Jaynes–Cummings–Hubbard model on the plaquette square lattice at filling 1/2

Each site of the infinite plaquette square lattice (disjoint 2×2 plaquettes, joined by link bonds) holds any number of photons a, and one two-level atom with lowering operator σ, so that n = a†a + σ†σ counts excitations. A site has 2 plaquette bonds and 2 link bonds.
H = −Σ_plaquette K_ij − ½ Σ_link K_ij + Σ u_i, with K_ij = a_i†a_j + h.c. and u = −10σ†σ − 10(a†σ + σ†a).
Bound e, the lowest energy per site at mean density ⟨n⟩ = 1/2.

Bounds and percentage ranges are rounded outwards (lower ends down, upper ends up), and the tail's coefficients down. Gaps and other percentages come from the printed numbers.

Anderson's bound writes H as a sum of overlapping cluster Hamiltonians h, each at least its lowest level. A chemical potential handles the density: replacing u by v = u + 16n shifts e by 8. Each h conserves N = Σ n, so small N can be diagonalized (levels at or near the minimum are rounded down, to certified floors). For the tail of large N, h is bounded by a sum of one-site floors, since ±K_ij ≤ n_i + n_j, and a tangent to the lower polariton, −5 − √(25 + 100n), gives u ≥ −289/24 − (25/6)n.
A plaquette bond has h = −K₁₂ + (1/3)(v₁ + v₂). On |σ, σ⟩, |a, σ⟩, |a, a⟩, |aσ, 0⟩, |a², 0⟩ (symmetrized) it is [4, −(10/3)√2, 0, 0, 0; −(10/3)√2, 22/3, −(10/3)√2, −1, 0; 0, −(10/3)√2, 32/3, 0, −2; 0, −1, 0, 22/3, −(10/3)√2; 0, 0, −2, −(10/3)√2, 32/3]. For N = 0…2 the lowest levels are 0, −0.365, −0.29. For whole n the floor is (53/18)n − 289/72 ≥ 2.9n − 289/72 on each end, so h ≥ 2.9N − 289/36, which is at least 0.6722 from N = 3 on.
A link bond has 1/2 times the h of a plaquette bond.
So e ≥ −8 − 0.365 − 0.1825 ≥ −8.548.

For the star of bonds around a site, let h be 0.49u + 8n at the centre, plus the mean of 0.34u + 5.58n − K over its 2 plaquette neighbours, plus the mean of 0.17u + 2.79n − 0.5K over its 2 link neighbours. For N = 0…5 the lowest levels are 0, −0.191, −0.232, −0.224, −0.168, 0.024, and none is below 1.013 from there to N = 14. For whole n the floor is (107/24)n − 5.9005 ≥ 0.79n − 5.9005 on the centre, (949/600)n − 2.0471 ≥ 0.79n − 2.0471 on each of 2 tips and 0.79083n − 1.0236 ≥ 0.79n − 1.0236 on each of 2 tips, so h ≥ 0.79N − 12.0419, which is at least −0.1919 from N = 15 on. The stars add up to H with u replaced by u + 16.37n, so e ≥ −8.185 − 0.232 ≥ −8.417.

Trial states bound e from above. The best Gutzwiller product of one-site states that was found has probabilities P(0), P(1), … ≈ 0.504, 0.493, 0.003, <0.001, … with |⟨a⟩| = 0.33 and |⟨σ⟩| = 0.43. From its unrounded amplitudes, on-site energy −8.029 and hopping −0.319 give e ≤ −8.348. Products of clusters of 2 sites, holding 1/2 of the plaquette bonds, give −8.357. Those of 4 sites, holding all the plaquette bonds, give −8.368.

In the table, a cluster's bonds first have equal weights within a class, each with its share of its ends. Then each u, n and bond gets its own weight. The chemical potential is optimized for every entry. Sectors up to the listed N are certified one by one, on symmetric states, which hold the lowest level by Perron–Frobenius. An asterisk means that the tail's floor is reached, so a higher N could do better. Gaps from the reweighted bounds to −8.368 are relative to T = 0.338, the size of the hopping energy in the cluster product.
clusters | sites | N ≤ | states in the largest sector | e ≥ (equal) | e ≥ (reweighted) | gap | seconds
bonds | 2, 2 | 18 | 37 | −8.548 | −8.548 | 53% | 0.1
pairs of adjacent bonds of one class | 3, 3 | 5 | 56 | −8.444 | −8.444 | 22% | 0.3
4-rings | 4, 4, 4 | 6 | 161 | −8.444 | −8.440 | 21% | 0.5
stars | 5 | 15 | 19592 | −8.413 | −8.413 | 13% | 4
two 4-rings on one bond | 6, 6 | 11 | 46530 | −8.421 | −8.411* | 13% | 17

For the two 4-rings on one bond, leaving the weights of n, of u or of the bonds unoptimized gives −8.417, −8.417 or −8.421. With all weights free, also making equivalent sites agree on every P(n) up to n = 4 adds nothing visible. Thus −8.411 ≤ e ≤ −8.368, and the Gutzwiller bound is too high by 5.9% to 19% of T.

With the hopping scaled by s, using reweighted 4-rings:
s | e ≥ | Gutzwiller e ≤
1/4 | −8.167 | −8.144
1/2 | −8.251 | −8.205
3/4 | −8.342 | −8.272
5/4 | −8.547 | −8.432
3/2 | −8.663 | −8.527
2 | −8.920 | −8.750
As e is concave in s, the true hopping energy at s = 1 is at least (−8.92 + 8.368)/1 = −0.552 and at most (−8.368 + 8.167)/0.75 = −0.268.